Freezing one spin at a time: a lower bound for a 12-site piece of the triangular lattice in the attractive Hubbard model

The sites, with one orbital each, lie on a triangular grid:

   1
 2   3   4   5   6
       7       8
     9  10  11
      12

The 17 nearest-neighbour bonds are 1–2–3–4–5–6, 9–10–11, 1–3, 3–7, 4–7, 5–8, 6–8, 7–9, 7–10, 8–11, 9–12 and 10–12. The Hamiltonian is H = −t Σ hᵢⱼ + U Σ nᵢ↑nᵢ↓, where hᵢⱼ = Σσ (c†ᵢσ cⱼσ + h.c.) hops along a bond. Here t = 1 and U = −2, so energies are in units of t.

We bound E₀, the lowest energy of this finite lattice model with 12 electrons, from below using only 12×12 matrices.

Bounds are rounded outwards (lower ones down, upper ones up), unless marked “about”. Gaps and percentages come from the printed numbers.

The one-electron levels are −3.113, −2.217, −2.176, −1.034, −0.385, 0.416, 1 (three times), 1.569, 1.809 and 2.130, so 12 free electrons close a shell below a gap of 0.584. Minimizing the one-body part and the interaction separately gives about −29.02. From above, the best determinant found gives −23.523 and a Lanczos vector of spin 0 over 853,776 determinants gives E₀ ≤ −24.110, a correlation energy of 0.587.

Every multiplet has a state with six electrons of each spin. Write H = H↑ + H↓, where H↑ has the up spins' one-body terms and half of the interaction. The down electrons don't move in H↑ (a Falicov–Kimball model), so its minimum is found by freezing them on six sites, lowering those by 1, and filling the lowest six levels. H↓ has the same minimum. There are 924 patterns, in 672 symmetry classes, and all were bounded in interval arithmetic in 0.02 s. These are the lowest eight and the highest two. A bond is cut if just one of its ends holds a frozen electron.

frozen on | equivalent patterns | bonds cut | moving electrons there | energy ≥
{1, 4, 6, 7, 11, 12} | 2 | 13 | 4.21 | −12.3898
{4, 5, 6, 7, 11, 12} | 1 | 10 | 4.04 | −12.3511
{3, 4, 6, 7, 11, 12} | 1 | 11 | 4.12 | −12.3262
{4, 6, 7, 9, 11, 12} | 1 | 10 | 4.00 | −12.2956
{1, 4, 5, 7, 11, 12} | 2 | 12 | 4.11 | −12.2922
{4, 6, 7, 8, 11, 12} | 1 | 10 | 3.99 | −12.2882
{4, 6, 7, 10, 11, 12} | 1 | 9 | 4.01 | −12.2869
{1, 4, 7, 8, 11, 12} | 2 | 12 | 4.13 | −12.2749
{1, 2, 3, 7, 9, 10} | 1 | 5 | 3.85 | −11.4866
{1, 2, 3, 6, 7, 10} | 1 | 8 | not unique | −11.4808

With {1, 4, 6, 7, 11, 12} frozen, the filled levels are −3.644, −2.634, −2.609, −1.788, −1.242 and −0.472, and the next is 0.458. No pattern cuts more than its 13 bonds. Before rounding, the filled levels add up to the table's first energy, so E₀ ≥ 2×(−12.3898) = −24.7796. That closes 86% of the distance from −29.02 to the upper bound and leaves 114% of the correlation energy.

Nothing yet makes the frozen and the moving electrons share one density, as the two spins do at Sᶻ = 0 in any multiplet. Adding Σ wᵢ(nᵢ↑ − nᵢ↓) to H↑ and subtracting it from H↓ leaves H unchanged, and keeps the halves mirror images. A moving electron now pays wᵢ and a frozen one −wᵢ. The table gives mean densities per spin and site for the pattern above, each rounded on its own, and tuned values of w, with w₁ = 0.

equivalent sites | frozen | moving | trial state | w
1, 2 | 1/2 | 0.41 | 0.39 | 0
3 | 0 | 0.29 | 0.35 | 0.07
4 | 1 | 0.73 | 0.67 | −0.1
5 | 0 | 0.34 | 0.44 | 0.06
6 | 1 | 0.67 | 0.56 | −0.06
7 | 1 | 0.68 | 0.60 | −0.08
8 | 0 | 0.30 | 0.36 | 0.08
9 | 0 | 0.29 | 0.38 | 0.06
10 | 0 | 0.31 | 0.33 | 0.11
11 | 1 | 0.79 | 0.76 | −0.22
12 | 1 | 0.77 | 0.75 | −0.17

lowest patterns now | bonds cut | filled levels' sum ≥ | Σw over the pattern | energy ≥
{3, 4, 5, 9, 11, 12} | 11 | −12.4266 | −0.3 | −12.1266
{3, 5, 6, 7, 10, 11} | 11 | −12.2463 | −0.12 | −12.1263
{1, 4, 6, 7, 11, 12} | 13 | −12.7559 | −0.63 | −12.1259
{3, 5, 6, 7, 11, 12} | 13 | −12.5257 | −0.4 | −12.1257
{1, 5, 6, 7, 10, 11} | 11 | −12.3146 | −0.19 | −12.1246
{1, 4, 5, 9, 11, 12} | 11 | −12.4942 | −0.37 | −12.1242

So E₀ ≥ 2×(−12.1266) = −24.2532, and the gap shrinks by 79%, to 24% of the correlation energy. For other U and electron numbers N the same steps give:

U | N | a lowest pattern at w = 0 | bonds cut | E₀ ≥ | with tuned w | E₀ ≤ (determinant)
−4 | 12 | {1, 4, 6, 7, 11, 12} | 13 | −33.745 | −33.069 | −30.963
0.5 | 12 | {1, 2, 3, 8, 9, 10} | 10 | −15.852 | −15.527 | −15.451
2 | 12 | {1, 3, 5, 8, 9, 10} | 13 | −12.780 | −12.035 | −10.835
4 | 12 | {1, 3, 5, 8, 9, 10} | 13 | −9.745 | −9.021 | −6.337
8 | 12 | {1, 3, 5, 8, 9, 10} | 13 | −6.136 | −5.705 | −3.234
16 | 12 | {1, 3, 5, 8, 9, 10} | 13 | −3.289 | −3.152 | −1.623
−2 | 6 | {3, 8, 10} | 11 | −17.490 | −17.085 | −16.686
−2 | 8 | {1, 4, 8, 10} | 12 | −20.802 | −20.550 | −19.887
−2 | 10 | {1, 5, 7, 11, 12} | 13 | −23.216 | −23.005 | −22.231
−2 | 14 | {1, 2, 4, 6, 7, 11, 12} | 13 | −25.454 | −24.958 | −24.182
−2 | 16 | {1, 2, 4, 5, 6, 9, 11, 12} | 11 | −25.741 | −25.463 | −24.670
−2 | 18 | {1, 2, 4, 5, 6, 9, 10, 11, 12} | 9 | −25.898 | −25.703 | −25.061